An electron in a layer with image forces and a magnetic field: hypervirial bounds

In effective atomic units, H = −½ d²/dz² − 0.25/z + 0.125z² acts in the 1D continuum region 0 < z < 3, with ψ = 0 on both walls. The 1/z term is the attraction to an image charge. A magnetic field B = 0.5 lies in the plane of the walls, and the momentum along them centres its parabola at z = 0. Use moments of the density to locate E, the lowest level, and its force on the wall at z = R = 3, meaning −∂E/∂R at fixed potential.

Bounds, including intermediate ones, are rounded outwards (lower ones down, upper ones up), and the e at which the search starts is rounded down. Gaps come from the printed numbers.

With z = 3x and e = 18E, u = ψ obeys −u″ + Qu = eu, where Q = −(3/2)/x + (81/4)x². Let ∫u² dx = 1 and w = u′(1)². For g(0) = 0, the commutator with g∂ + ∂g gives ⟨Dg⟩ = g(1)w, where Dg = ½g‴ + 2(e − Q)g′ − Q′g. So
  g = x: w = 2e + (3/2)⟨1/x⟩ − 81⟨x²⟩
  g = x²: w = 4e⟨x⟩ + 9/2 − (243/2)⟨x³⟩
  g = x³: w = 6e⟨x²⟩ + 3 + (15/2)⟨x⟩ − 162⟨x⁴⟩
  g = x⁴: w = 8e⟨x³⟩ + 12⟨x⟩ + (21/2)⟨x²⟩ − (405/2)⟨x⁵⟩
  g = x⁵: w = 10e⟨x⁴⟩ + 30⟨x²⟩ + (27/2)⟨x³⟩ − 243⟨x⁶⟩
  g = x⁶: w = 12e⟨x⁵⟩ + 60⟨x³⟩ + (33/2)⟨x⁴⟩ − (567/2)⟨x⁷⟩
  g = x⁷: w = 14e⟨x⁶⟩ + 105⟨x⁴⟩ + (39/2)⟨x⁵⟩ − 324⟨x⁸⟩
  g = x⁸: w = 16e⟨x⁷⟩ + 168⟨x⁵⟩ + (45/2)⟨x⁶⟩ − (729/2)⟨x⁹⟩
If Dg > 0 inside and g(1) ≤ 0, the two sides have opposite signs, so no level has that e. Dg is linear in e, so checking two energies excludes all between. The windows below are placed knowing the levels, from local-energy bounds.

The term 0.125z² is at least 0. Removing the wall at z = 3 lowers every level, to the Coulomb level n = 1, so E ≥ −0.25²/(2·1²) = −0.03125. The search therefore starts at e = −1.

g = 2x − 10x² + 13x³ − 6x⁴ has g(1) = −1 and
  x·Dg = e(4x − 40x² + 78x³ − 48x⁴) + 3 − 6x + (51/2)x² − 225x³ + 1215x⁴ − 2106x⁵ + 1215x⁶.
At e = −1 that is 3 − 10x + (131/2)x² − 303x³ + 1263x⁴ − 2106x⁵ + 1215x⁶, which stays above 2.4 on 0 < x < 1, coming closest near x = 0.13.
At e = 4 that is 3 + 10x − (269/2)x² + 87x³ + 1023x⁴ − 2106x⁵ + 1215x⁶, which stays above 0.23 on 0 < x < 1, coming closest near x = 0.33.
This excludes −1 ≤ e ≤ 4.

g = 3x − 5x² − 33x³ + 98x⁴ − 96x⁵ + 33x⁶ has g(1) = 0 and
  x·Dg = e(6x − 20x² − 198x³ + 784x⁴ − 960x⁵ + 396x⁶) + 9/2 − (243/2)x + (1857/2)x² − 2094x³ + (2583/2)x⁴ + (11781/2)x⁵ − 19845x⁶ + 23328x⁷ − (18711/2)x⁸.
At e = 4 that is 9/2 − (195/2)x + (1697/2)x² − 2886x³ + (8855/2)x⁴ + (4101/2)x⁵ − 18261x⁶ + 23328x⁷ − (18711/2)x⁸, which stays above 0.78 on 0 < x < 1, coming closest near x = 0.09.
At e = 9 that is 9/2 − (135/2)x + (1497/2)x² − 3876x³ + (16695/2)x⁴ − (5499/2)x⁵ − 16281x⁶ + 23328x⁷ − (18711/2)x⁸, which stays above 0.12 on 0 < x < 1, coming closest near x = 0.38.
This excludes 4 ≤ e ≤ 9.

g = x − 183x² + 897x³ − 1198x⁴ − 368x⁵ + 2077x⁶ − 1654x⁷ + 428x⁸ has g(1) = 0 and
  x·Dg = e(2x − 732x² + 5382x³ − 9584x⁴ − 3680x⁵ + 24924x⁶ − 23156x⁷ + 6848x⁸) + 3/2 + (3735/2)x − (15297/2)x² − 23700x³ + (283773/2)x⁴ − (569427/2)x⁵ + 282246x⁶ + 99054x⁷ − (1177659/2)x⁸ + 535896x⁹ − 156006x¹⁰.
At e = 16 that is 3/2 + (3799/2)x − (38721/2)x² + 62412x³ − (22915/2)x⁴ − (687187/2)x⁵ + 681030x⁶ − 271442x⁷ − (958523/2)x⁸ + 535896x⁹ − 156006x¹⁰, which stays above 0.26 on 0 < x < 1, coming closest near x = 0.46.
At e = 26 that is 3/2 + (3839/2)x − (53361/2)x² + 116232x³ − (214595/2)x⁴ − (760787/2)x⁵ + 930270x⁶ − 503002x⁷ − (821563/2)x⁸ + 535896x⁹ − 156006x¹⁰, which stays above 1.4 on 0 < x < 1, coming closest near x = 0.
This excludes 16 ≤ e ≤ 26.

Local-energy bounds show that the lowest level is the only one between e = 9 and 16, with the next Δ ≈ 30.5 higher. For each degree of g, linear programs extend chains of excluded windows inwards from those two values until the steps become small, each aimed part of the way to the known level and checked exactly. On what is left, any g with g(1) = 1 puts w between the extremes of Dg.
degree | new windows | e ≥ | e ≤ | gap/Δ | w ≥ | w ≤ | seconds
4 | 0 | 9.0 | 16.0 | 0.23 | 0 | 17 | 0.06
6 | 6 | 9.9 | 15.5 | 0.18 | 5.6 | 13.6 | 0.1
8 | 9 | 10.4 | 12.9 | 0.082 | 7.7 | 11.1 | 0.2
10 | 26 | 10.86 | 11.43 | 0.019 | 8.33 | 9.05 | 0.6
12 | 11 | 10.89 | 11.27 | 0.012 | 8.36 | 8.83 | 0.4
14 | 4 | 10.90 | 11.26 | 0.012 | 8.38 | 8.82 | 0.3
16 | 5 | 10.91 | 11.24 | 0.011 | 8.39 | 8.80 | 0.4
The best of these give 0.606 ≤ E ≤ 0.625, and the force w/(2R³) = w/54 lies between 0.1553 and 0.1630.

The eigenfunction has e ≈ 10.936, ⟨1/x⟩ ≈ 2.9290, ⟨x⟩ ≈ 0.43482 and ⟨x²⟩ ≈ 0.22035 (uncertified), so the first relation reads w ≈ 21.872 + 4.394 − 17.848 ≈ 8.42.